Rydberg blockade on a 15-site patch of the square lattice, at detuning Δ = 4

15 atoms sit on a square grid of spacing 1 (dots are empty):
  .  1  2  3  4  .
  5  6  7  8  9 10
  .  . 11 12 13 14
  .  .  .  .  . 15
A radius of 1.2 blockades 20 pairs: 1–2, 1–6, 2–3, 2–7, 3–4, 3–8, 4–9, 5–6, 6–7, 7–8, 7–11, 8–9, 8–12, 9–10, 9–13, 10–14, 11–12, 12–13, 13–14, 14–15. No such pair may be doubly excited. In units of half the Rabi frequency, H = −Σ σˣᵢ − Δk on the allowed configurations, where k counts excited atoms and Δ = 4. Bound the lowest energy E₀.

Bounds, including those on Hψ/ψ, ⟨k⟩ and the cliques' levels, are rounded outwards (lower ones down, upper ones up). Widths come from the printed bounds.

Keeping the blockade only inside the cliques {1,2}, {3,4}, {5,6}, {7,11}, {8}, {9,10}, {12,13}, {14,15} enlarges the space, which can only lower the energy. Each clique is then a superatom whose drive grows as √size, with lowest level −(4 + √(16 + 4×2))/2 > −4.45 and −(4 + √(16 + 4×1))/2 > −4.237, so E₀ ≥ −7×4.45 − 4.237 = −35.387.

Off-diagonal elements are ≤ 0, so E₀ ≥ min Hψ/ψ for any ψ > 0 (Barta). The N(k) configurations with k excitations leave at most F(k) atoms free to be excited. Take ψ = 2.2ᵏ. Then Hψ/ψ (last column) is lowest for an excited set that leaves the most free:
k | N | such a set | its free atoms | F | −k/2.2 − 4k − 2.2F ≥
0 | 1 | {} | {1…15} | 15 | −33
1 | 15 | {5} | {1,2,3,4,7…15} | 13 | −33.06
2 | 85 | {1,5} | {3,4,7…15} | 11 | −33.11
3 | 235 | {1,5,15} | {3,4,7…13} | 9 | −33.17
4 | 344 | {1,5,10,15} | {3,4,7,8,11,12,13} | 7 | −33.22
5 | 273 | {1,4,5,10,15} | {7,8,11,12,13} | 5 | −33.28
6 | 119 | {4,8,10,11,13,15} | {1,2,5,6} | 4 | −35.53
7 | 29 | {2,4,8,10,11,13,15} | {5,6} | 2 | −35.59
8 | 3 | {1,4,5,8,10,11,13,15} | {} | 0 | −35.64
So this ψ gives E₀ ≥ −35.64. From above, ψ = 5ᵏ weights the rows by N×25ᵏ, mostly k = 6 (4.4%), k = 7 (26.6%) and k = 8 (68.7%). The unrounded weights give ⟨k⟩ ≥ 7.6344, so E₀ ≤ −(4 + 2/5)⟨k⟩ ≤ −33.59.

Now let ψ be any function of k. Barta gives E₀ ≥ −35.54 if every ratio r(k) = ψ(k+1)/ψ(k) has F(k)r(k) ≤ 35.54 − 4k − k/r(k−1). Rounding each down:
  r(0) = 35.54/15 → 2.369
  r(1) = (35.54 − 4 − 1/2.369)/13 → 2.393
  r(2) = (35.54 − 8 − 2/2.393)/11 → 2.427
  r(3) = (35.54 − 12 − 3/2.427)/9 → 2.478
  r(4) = (35.54 − 16 − 4/2.478)/7 → 2.56
  r(5) = (35.54 − 20 − 5/2.56)/5 → 2.717
  r(6) = (35.54 − 24 − 6/2.717)/4 → 2.332
  r(7) = (35.54 − 28 − 7/2.332)/2 → 2.269
and finally 35.54 − 32 − 8/2.269 ≈ 0.014 ≥ 0. This is a tridiagonal eigenproblem with squared off-diagonals (k+1)F(k) = 15, 26, 33, 36, 35, 30, 28, 16. Rayleigh's upper bound replaces F(k) by its mean (k+1)N(k+1)/N(k), giving 15, 2²×85/15 ≈ 22.7, 3²×235/85 ≈ 24.9, 4²×344/235 ≈ 23.4, 5²×273/344 ≈ 19.8, 6²×119/273 ≈ 15.7, 7²×29/119 ≈ 11.9, 8²×3/29 ≈ 6.62.

Or each excited atom brings its own factor:
atoms | neighbours | factor | true occupation ≈
5 | 5: {6} | 2.22 | 0.69
15 | 15: {14} | 3.55 | 0.95
1 | 1: {2,6} | 2.22 | 0.23
4 | 4: {3,9} | 3.55 | 0.95
10 | 10: {9,14} | 3.55 | 0.95
11 | 11: {7,12} | 3.55 | 0.95
2 | 2: {1,3,7} | 2.22 | 0.69
3 | 3: {2,4,8} | 0.88 | <0.0001
6 | 6: {1,5,7} | 2.22 | 0.23
12 | 12: {8,11,13} | 0.88 | <0.0001
13 | 13: {9,12,14} | 3.55 | 0.95
14 | 14: {10,13,15} | 0.88 | <0.0001
7 | 7: {2,6,8,11} | 0.88 | <0.0001
8 | 8: {3,7,9,12} | 3.55 | 0.95
9 | 9: {4,8,10,13} | 0.88 | <0.0001
Of the 1104 configurations, none is worse than the first of these three:
  {1,5} excited, {3,4,7…15} free: −8 − 2/2.22 − 5×0.88 − 6×3.55 ≥ −34.601
  {2,4,6,8,10,11,13,15} excited, none free: −32 − 2/2.22 − 6/3.55 ≥ −34.592
  {2,4,5,8,10,11,13,15} excited, none free: −32 − 2/2.22 − 6/3.55 ≥ −34.592
So E₀ ≥ −34.601, against −35.64 with one factor.

Barta's and Rayleigh's bounds, each optimized separately, with parameters counted after symmetry and widths relative to the 2.1956 that driving provably gains below −32:
  ψ(k), from the two tridiagonal eigenvalues (8 parameters): [−35.5326, −33.5922], 88%
  a factor per excited atom (15 parameters): [−34.5894, −34.1750], 19%
  × a function of k (22 parameters, 0.2 s): [−34.3809, −34.1750], 9.4%
  × a factor per free atom (35 parameters, 1 s): [−34.2082, −34.1945], 0.62%
  × pair factors at distance 2 in the blockade graph (59 parameters, 5 s): [−34.2070, −34.1945], 0.57%
  eigenvector (all 1104 configurations): [−34.1957, −34.1956]

Eigenvectors also give E₀ ≥ −32.3225 at Δ = 3.75 and −36.0814 at 4.25. By concavity in Δ, the ground state's ⟨k⟩ lies between 4(34.1956 − 32.3225) = 7.4924 and 4(36.0814 − 34.1956) = 7.5432. So a measurement finds one of the 3 maximum independent sets with probability ≥ ⟨k⟩ − 7 ≥ 0.4924 (numerically 0.61).